Consistent marginals for the spin-(1, ½) XXZ chain with a field along x and a Dzyaloshinskii–Moriya term

Each cell n ∈ ℤ has spins aₙ and bₙ of lengths 1 and ½ (ħ = 1), and

H = Σₙ [aˣₙbˣₙ + aʸₙbʸₙ + bˣₙaˣₙ₊₁ + bʸₙaʸₙ₊₁ + 3 (aᶻₙbᶻₙ + bᶻₙaᶻₙ₊₁) − 0.5 (aˣₙ + bˣₙ) + 0.5 (aᶻₙbˣₙ − aˣₙbᶻₙ + bᶻₙaˣₙ₊₁ − bˣₙaᶻₙ₊₁)].

Bound the ground-state energy per cell, e, by requiring a cluster's density matrix to look translation invariant.

Gaps and percentages come from the printed, rounded numbers, unless stated otherwise.

On the consecutive sites a₁, b₁, a₂, sharing each term equally among its copies gives

K = aˣ₁bˣ₁ + aʸ₁bʸ₁ + bˣ₁aˣ₂ + bʸ₁aʸ₂ + 3 (aᶻ₁bᶻ₁ + bᶻ₁aᶻ₂) − (1/4) (aˣ₁ + aˣ₂) − (1/2) bˣ₁ + (1/2) (aᶻ₁bˣ₁ − aˣ₁bᶻ₁ + bᶻ₁aˣ₂ − bˣ₁aᶻ₂),

whose translates add up to H. The lowest of the 18 levels of K is −3.3166. So e ≥ −3.3166 (bounds are verified and rounded outwards). Averaged over translations, the true state has the same reduced density matrix (marginal) on a₁ and a₂, and minimizing ⟨K⟩ under that condition raises the bound to −3.2640. To see what matters, each row below requires one more operator to have the same mean on all its copies in the cluster. Each was picked for its gain and simplicity, from up to 13 tried at that step. Any last rows that gained almost nothing are left out.

operator | copies' means in the previous optimal density matrix | e ≥ | part of the full gain so far
aᶻₙ | 0.04, −0.04 | −3.2835 | 63%

The multipliers of these conditions add terms that cancel between translates. Rounded, they give the certificate

K′ = aˣ₁bˣ₁ + aʸ₁bʸ₁ + bˣ₁aˣ₂ + bʸ₁aʸ₂ + 3 aᶻ₁bᶻ₁ + 3 bᶻ₁aᶻ₂ − 0.25 aˣ₁ − 0.25 aˣ₂ − 0.5 bˣ₁ + 0.5 (aᶻ₁bˣ₁ − aˣ₁bᶻ₁) + 0.5 (bᶻ₁aˣ₂ − bˣ₁aᶻ₂) + 0.875 aᶻ₁ − 0.875 aᶻ₂.

The lowest of the 18 levels of K′ is −3.2835. So e ≥ −3.2835. The full −3.2640 uses all the conditions, in a separate certificate.

On a₁…b₂, equal shares give −3.392, and equal marginals on a₁b₁ and a₂b₂ give −3.230.

operator | copies' means in the previous optimal density matrix | e ≥ | part of the full gain so far | lost if only this row is dropped (from unrounded values)
aˣₙ | 0.58, 0.05 | −3.323 | 43% | 10%
aʸₙbʸₙ | −0.065, −0.139 | −3.307 | 52% | 1%
aᶻₙbˣₙ | 0.01, −0.10 | −3.294 | 60% | 33%
aᶻₙbˣₙ − aˣₙbᶻₙ | −0.10, 0.03 | −3.270 | 75% | 11%
aᶻₙbᶻₙ | −0.447, −0.463 | −3.261 | 81% | 11%
(aᶻₙ)² | 0.965, 0.943 | −3.248 | 89% | 7%
bˣₙ | −0.02, 0.08 | −3.240 | 94% | 5%

Rounded, the multipliers of these conditions give

K″ = 0.5 (aˣ₁bˣ₁ + aʸ₁bʸ₁) + 0.5 (aˣ₂bˣ₂ + aʸ₂bʸ₂) + bˣ₁aˣ₂ + bʸ₁aʸ₂ + 2.82 aᶻ₁bᶻ₁ + 0.18 aᶻ₂bᶻ₂ + 3 bᶻ₁aᶻ₂ − 0.02 aˣ₁ − 0.48 aˣ₂ − 0.36 bˣ₁ − 0.14 bˣ₂ − 0.06 (aᶻ₁bˣ₁ − aˣ₁bᶻ₁) + 0.56 (aᶻ₂bˣ₂ − aˣ₂bᶻ₂) + 0.5 (bᶻ₁aˣ₂ − bˣ₁aᶻ₂) + 0.2 aʸ₁bʸ₁ − 0.2 aʸ₂bʸ₂ + 0.68 aᶻ₁bˣ₁ − 0.68 aᶻ₂bˣ₂ + 0.82 (aᶻ₁)² − 0.82 (aᶻ₂)².

The lowest of the 36 levels of K″ is −3.2443. So e ≥ −3.245. The last row's −3.240 uses the multipliers before rounding, and the full −3.230 uses all the conditions, in separate certificates.

Matrix-product states of bond dimension χ give e ≤ −3.2074 (χ = 2) and −3.2080 (χ = 4 to 32). The best product state found has −3.0428, so the correlation energy is about 0.1652. The table's three lower bounds impose no condition, equal means for the terms of H, and equal marginals. The gap from the third to −3.2080 is given relative to the correlation energy.

best cluster tried of each length | states | no condition | terms of H | marginals | gap | time
a₁b₁a₂ | 18 | −3.3166 | −3.3166 | −3.2640 | 34% | 0.02 s
a₁…b₂ | 36 | −3.392 | −3.295 | −3.230 | 13% | 0.03 s
a₁…a₃ | 108 | −3.269 | −3.257 | −3.2123 | 2.6% | 0.2 s
a₁…b₃ | 216 | −3.3164 | −3.247 | −3.2101 | 1.3% | 0.8 s

Hence −3.2101 ≤ e ≤ −3.2080. The lower bound comes from the marginals on a₁…b₃, by a separate certificate that is not printed. On a₁…b₃, operators outside H close 95% of the gap left at −3.247.

uncertified mean (a selection) | optimum on 3 spins | on 6 | trial state
aˣₙbˣₙ + aʸₙbʸₙ | −0.211 | −0.168 | −0.174
bˣₙaˣₙ₊₁ + bʸₙaʸₙ₊₁ | −0.211 | −0.168 | −0.156
aᶻₙbᶻₙ | −0.456 | −0.464 | −0.466
bᶻₙaᶻₙ₊₁ | −0.456 | −0.464 | −0.464
aˣₙ | 0.230 | 0.177 | 0.163
bˣₙ | −0.015 | −0.001 | 0.001
aᶻₙbˣₙ − aˣₙbᶻₙ | −0.0003 | −0.003 | −0.094
bᶻₙaˣₙ₊₁ − bˣₙaᶻₙ₊₁ | −0.0003 | −0.003 | 0.087

The optimum has entropy under 0.01 bits on a₁b₁a₂ but 1.10 on a₁, a drop that no translation-invariant state can have. On a₁…b₃ the drop is 1.2 bits.

With coefficient g on O = aᶻₙbˣₙ − aˣₙbᶻₙ + bᶻₙaˣₙ₊₁ − bˣₙaᶻₙ₊₁, equal marginals within a₁…a₃ and freshly optimized trial states with χ ≤ 16 give:

g | e ≥ | e ≤ | product state | gap | ⟨O⟩ at the optimum | in the trial state
0.25 | −3.2112 | −3.2068 | −3.0428 | 2.7% | −0.002 | −0.003
0.5 | −3.2123 | −3.2080 | −3.0428 | 2.6% | −0.007 | −0.006
0.75 | −3.2149 | −3.2100 | −3.0428 | 2.9% | −0.014 | −0.011
1 | −3.2196 | −3.2134 | −3.0428 | 3.6% | −0.025 | −0.017
1.5 | −3.362 | −3.307 | −3.043 | 21% | −0.593 | −0.488